Consistent marginals for the spin-½ XXZ two-leg ladder with a field along x

Each cell n ∈ ℤ has spins aₙ and bₙ of length ½ (ħ = 1), and

H = Σₙ [aˣₙaˣₙ₊₁ + aʸₙaʸₙ₊₁ + bˣₙbˣₙ₊₁ + bʸₙbʸₙ₊₁ + 0.5 (aᶻₙaᶻₙ₊₁ + bᶻₙbᶻₙ₊₁ + aᶻₙbᶻₙ) + aˣₙbˣₙ + aʸₙbʸₙ − 0.5 (aˣₙ + bˣₙ)].

Bound the ground-state energy per cell, e, by requiring a cluster's density matrix to look translation invariant.

Gaps and percentages come from the printed, rounded numbers, unless stated otherwise.

On the consecutive sites a₁, b₁, a₂, b₂, a₃ (written a₁…a₃), sharing each term equally among its copies gives

K = (1/2) (aˣ₁aˣ₂ + aʸ₁aʸ₂ + aˣ₂aˣ₃ + aʸ₂aʸ₃ + bᶻ₁bᶻ₂ + aˣ₁bˣ₁ + aʸ₁bʸ₁ + aˣ₂bˣ₂ + aʸ₂bʸ₂) + bˣ₁bˣ₂ + bʸ₁bʸ₂ + (1/4) (aᶻ₁aᶻ₂ + aᶻ₂aᶻ₃ + aᶻ₁bᶻ₁ + aᶻ₂bᶻ₂) − (1/6) (aˣ₁ + aˣ₂ + aˣ₃) − (1/4) (bˣ₁ + bˣ₂),

whose translates add up to H. The lowest of the 32 levels of K is −1.2584. So e ≥ −1.2584 (bounds are verified and rounded outwards). Averaged over translations, the true state has the same reduced density matrix (marginal) on a₁b₁a₂ and a₂b₂a₃, and minimizing ⟨K⟩ under that condition raises the bound to −1.1604. To see what matters, each row below requires one more operator to have the same mean on all its copies in the cluster. Each was picked for its gain and simplicity, from up to 13 tried at that step.

operator | copies' means in the previous optimal density matrix | e ≥ | part of the full gain so far | lost if only this row is dropped (from unrounded values)
aˣₙ | 0.28, −0.21, 0.39 | −1.1914 | 68% | 42%
aˣₙbˣₙ + aʸₙbʸₙ | −0.237, −0.201 | −1.1879 | 72% | 5%
bˣₙaˣₙ₊₁ | 0.080, 0.052 | −1.1838 | 76% | 13%
bᶻₙaᶻₙ₊₁ | 0.035, 0.015 | −1.1807 | 79% | 10%
bʸₙaʸₙ₊₁ | 0.095, 0.067 | −1.1720 | 88% | 9%
aᶻₙbˣₙaᶻₙ₊₁ | 0.008, −0.011 | −1.1699 | 90% | 2%
bˣₙ | 0.027, −0.001 | −1.1693 | 91% | 0.6%

The multipliers of these conditions add terms that cancel between translates. Rounded, they give the certificate

K′ = 0.5 (aˣ₁aˣ₂ + aʸ₁aʸ₂) + 0.5 (aˣ₂aˣ₃ + aʸ₂aʸ₃) + bˣ₁bˣ₂ + bʸ₁bʸ₂ + 0.25 aᶻ₁aᶻ₂ + 0.25 aᶻ₂aᶻ₃ + 0.5 bᶻ₁bᶻ₂ + 0.3 (aˣ₁bˣ₁ + aʸ₁bʸ₁) + 0.7 (aˣ₂bˣ₂ + aʸ₂bʸ₂) + 0.25 aᶻ₁bᶻ₁ + 0.25 aᶻ₂bᶻ₂ − 0.1 aˣ₁ − 0.3 aˣ₂ − 0.1 aˣ₃ − 0.2 bˣ₁ − 0.3 bˣ₂ + 0.8 bˣ₁aˣ₂ − 0.8 bˣ₂aˣ₃ + 0.6 bᶻ₁aᶻ₂ − 0.6 bᶻ₂aᶻ₃ + 0.6 bʸ₁aʸ₂ − 0.6 bʸ₂aʸ₃ + 0.4 aᶻ₁bˣ₁aᶻ₂ − 0.4 aᶻ₂bˣ₂aᶻ₃.

The lowest of the 32 levels of K′ is −1.1749. So e ≥ −1.1749. The last row's −1.1693 uses the multipliers before rounding, and the full −1.1604 uses all the conditions, in separate certificates.

Matrix-product states of bond dimension χ give e ≤ −0.897 (χ = 2), −0.976 (χ = 4), −0.995 (χ = 8) and −0.999 (χ = 16 to 32). The best product state found has −0.792, so the correlation energy is about 0.207. The table's three lower bounds impose no condition, equal means for the terms of H, and equal marginals. The gap from the third to −0.999 is given relative to the correlation energy.

best cluster tried of each length | states | no condition | terms of H | marginals | gap | time
a₁…b₂ | 16 | −1.357 | −1.357 | −1.357 | 173% | 0.02 s
a₁…a₃ | 32 | −1.2584 | −1.1872 | −1.1604 | 78% | 0.03 s
b₁…a₄ | 64 | −1.221 | −1.096 | −1.056 | 28% | 0.06 s
a₁…a₄ | 128 | −1.146 | −1.060 | −1.037 | 18% | 0.3 s
a₁…b₄ | 256 | −1.093 | −1.044 | −1.037 | 18% | 4 s

Hence −1.037 ≤ e ≤ −0.999. The lower bound comes from the marginals on a₁…a₄, by a separate certificate that is not printed. On a₁…b₄, operators outside H close 16% of the gap left at −1.044.

uncertified mean (a selection) | optimum on 5 spins | on 8 | trial state
aˣₙaˣₙ₊₁ + aʸₙaʸₙ₊₁ | −0.327 | −0.296 | −0.270
bˣₙbˣₙ₊₁ + bʸₙbʸₙ₊₁ | −0.436 | −0.296 | −0.270
aᶻₙaᶻₙ₊₁ | −0.124 | −0.093 | −0.080
bᶻₙbᶻₙ₊₁ | −0.200 | −0.093 | −0.080
aˣₙbˣₙ + aʸₙbʸₙ | −0.192 | −0.296 | −0.298
aᶻₙbᶻₙ | −0.054 | −0.093 | −0.094
aˣₙ | 0.025 | 0.009 | 0.035
bˣₙ | 0.010 | 0.009 | 0.035

The optimum has entropy 1.05 bits on a₁…a₃ but 1.98 on a₁b₁a₂, a drop that no translation-invariant state can have. On a₁…b₄ the drop is 1.5 bits.

With coefficient g on O = aˣₙ + bˣₙ, equal marginals within a₁…a₄ and freshly optimized trial states with χ ≤ 16 give:

g | e ≥ | e ≤ | product state | gap | ⟨O⟩ at the optimum | in the trial state
−0.25 | −1.034 | −0.991 | −0.760 | 19% | 0.007 | 0.011
−0.5 | −1.037 | −0.999 | −0.792 | 18% | 0.019 | 0.073
−0.75 | −1.050 | −1.026 | −0.844 | 13% | 0.140 | 0.147
−1 | −1.098 | −1.073 | −0.917 | 16% | 0.232 | 0.225
−1.5 | −1.245 | −1.225 | −1.125 | 20% | 0.385 | 0.385